Ground-space overlaps and the gap of a 5-state chain with a matrix-product ground state

On an infinite chain with the states |0⟩, |1⟩, |2⟩, |3⟩, |4⟩, Ω has amplitudes ⋯A(s₁)A(s₂)⋯, where
A(0) = [[1,0,0], [0,1,0], [0,0,1]]
A(1) = [[0,0,0], [0,0,0], [2,0,0]]
A(2) = [[0,0,1], [0,0,0], [0,0,0]]
A(3) = [[0,2,0], [0,0,1], [0,0,0]]
A(4) = [[0,0,0], [2,0,0], [0,1,0]]
In H = Σhᵢ, each h projects 2 adjacent sites on the kernel of their density matrix in Ω. Bound the bulk gap Δ.

All bounds are rounded outwards (lower ones down, upper ones up). Percentages come from the printed bounds.

The entries of A(s₁)A(s₂) give the 2-site states that occur in Ω:
(1,1): |00⟩ + 2|21⟩ + 4|34⟩
(1,2): 2|03⟩ + |24⟩ + 2|30⟩
(1,3): |02⟩ + |20⟩ + 2|33⟩
(2,1): 2|04⟩ + 2|31⟩ + 2|40⟩
(2,2): |00⟩ + |34⟩ + 4|43⟩
(2,3): |03⟩ + |30⟩ + 2|42⟩
(3,1): 2|01⟩ + 2|10⟩ + 2|44⟩
(3,2): |04⟩ + 4|13⟩ + |40⟩
(3,3): |00⟩ + 2|12⟩ + |43⟩
They span 9 of 25 dimensions. Products of length 2 span all 3×3 matrices and 3 sites have exactly 9 zero-energy states. So on any longer stretch those differ only by their end indices, and Ω is the infinite chain's only one.

Lower bounds. Let εₘ be the least nonzero level of m consecutive terms with open ends. Terms more than 1 apart commute, so their products are ≥ 0, and ‖h‖ ≤ 1. Squaring the block and adding its translates, as Knabe did, then gives Δ ≥ (mεₘ − 1)/(m − 1), which no length below makes positive. A semidefinite program also finds a γ for which H² − γH splits into positive m-term pieces and positive distant products, so Δ ≥ γ.
m | largest matrix | εₘ ≥ | unknowns in the program | γ | seconds
2 | 19 | 0.1225 | 21 | fails (≈ −0.47) | 0.05
3 | 85 | 0.1188 | 768 | 0.0524 | 0.9
4 | 381 | 0.1175 | – | not run | 0.5

The transfer map E(X) = ΣA(s)XA(s)ᵀ is [[1,4,1], [4,1,1], [4,1,1]] on X₁₁,X₂₂,X₃₃, [[1,2], [2,1]] on X₁₂,X₂₃ (likewise transposed) and 1 on X₁₃ (likewise transposed). From (x + 3)(x + 1)²x(x − 1)²(x − 3)²(x − 6) = 0 its top eigenvalue is λ = 6, with left eigenvector L = diag(8, 7, 3) and right R = diag(1, 1, 1). The next in modulus is 3, so the correlation length is 1.44.

Inner products of n-site ground states are entries of Eⁿ, here block by block:
E²: [[21,9,6], [12,18,6], [12,18,6]]; [[5,4], [4,5]]; 1
E³: [[81,99,36], [108,72,36], [108,72,36]]; [[13,14], [14,13]]; 1
They fix δ = ‖G_XY G_YZ − G_XYZ‖, where G projects on the zero-energy states of adjacent stretches X, Y, Z. Following Fannes, Nachtergaele and Werner, cover the chain by blocks XY of m terms, s = |X| = |Z| sites apart. Each is at least εₘ(1 − G), and those projectors add up to an operator with gap at least 1 − 2δ. Averaging over the s placements gives Δ ≥ (s/m)εₘ(1 − 2δ):
2+1+2 sites: δ ≤ 0.706, no bound
2+2+2 sites: δ ≤ 0.297, Δ ≥ (2/3)·0.1188·0.406 ≥ 0.0321
3+2+3 sites: δ ≤ 0.29, Δ ≥ (3/4)·0.1175·0.42 ≥ 0.0370
Nachtergaele's martingale method instead sorts an excitation by the leftmost site Z at which it leaves the ground space. If YZ has n sites and m terms, X is infinite and δ√n < 1, then Δ ≥ εₘ(1 − δ√n)²/m:
∞+2+1 sites: δ ≤ 0.296, δ√3 ≤ 0.513, Δ ≥ 0.1225·0.487²/2 ≥ 0.0145
∞+3+1 sites: δ ≤ 0.162, δ√4 ≤ 0.324, Δ ≥ 0.1188·0.676²/3 ≥ 0.0180
∞+4+1 sites: δ ≤ 0.0763, δ√5 ≤ 0.171, Δ ≥ 0.1175·0.829²/4 ≥ 0.0201

One site has density matrix [[18,0,0,0,0], [0,12,0,0,0], [0,0,8,0,0], [0,0,0,39,0], [0,0,0,0,31]]/108. A single mode Σₓe^(ikx)(Oₓ − ⟨O⟩)Ω is orthogonal to Ω, so Δ is at most its energy f/S, where f and S are the Fourier sums over all x of ⟨O₀†HOₓ⟩ and of the connected Cₓ = ⟨O₀†Oₓ⟩. Cₓ and S come from unrounded values. The 9 best distinct bounds from the |s⟩⟨t|, with k the best multiple of π/2 or π/3 for each O:
O | ⟨O⟩ | C₀, C₁, C₂ | f | k | S | Δ ≤
|0⟩⟨4| | 0 | 31/108, 31/648, 71/3888 | 0.3605 + 0.02529 cos k | 0 | 347/756 | 0.841
|1⟩⟨4| | 0 | 31/108, 0, 1/81 | 0.2567 − 0.01807 cos k | 0 | 83/252 | 0.725
|3⟩⟨0| | 0 | 1/6, 13/216, 11/432 | 0.1212 + 0.01955 cos k | 0 | 74/189 | 0.360
|3⟩⟨2| | 0 | 2/27, 0, 2/243 | 0.0507 − (17/1539) cos k | 0 | 58/567 | 0.388
|3⟩⟨3| | 13/36 | 299/1296, −35/432, 13/324 | 0.186 − 0.0224 cos k | π | 239/432 | 0.377
|3⟩⟨4| | 0 | 31/108, 7/162, 7/972 | 0.2421 − 0.01464 cos k | 0 | 211/540 | 0.583
|4⟩⟨0| | 0 | 1/6, 31/648, 71/3888 | 0.165 + 0.0480 cos k | 0 | 64/189 | 0.630
|4⟩⟨1| | 0 | 1/9, 0, 1/81 | 0.0802 − (17/1350) cos k | 0 | 29/189 | 0.441
|4⟩⟨4| | 31/108 | 0.205, −0.0639, 32/729 | 0.156 − 0.00933 cos k | π | 0.508 | 0.326
Optimizing a plane wave of one tensor that replaces the A's on 1, 2, 3 sites (36, 180, 900 parameters, 7 s) gives Δ ≤ 0.112, 0.0946, 0.0936 at k = 0.

So 0.0524 ≤ Δ ≤ 0.0936, a width of 44% of the upper bound. Overlapping blocks reach 40% of the upper bound, and the martingale method 21%.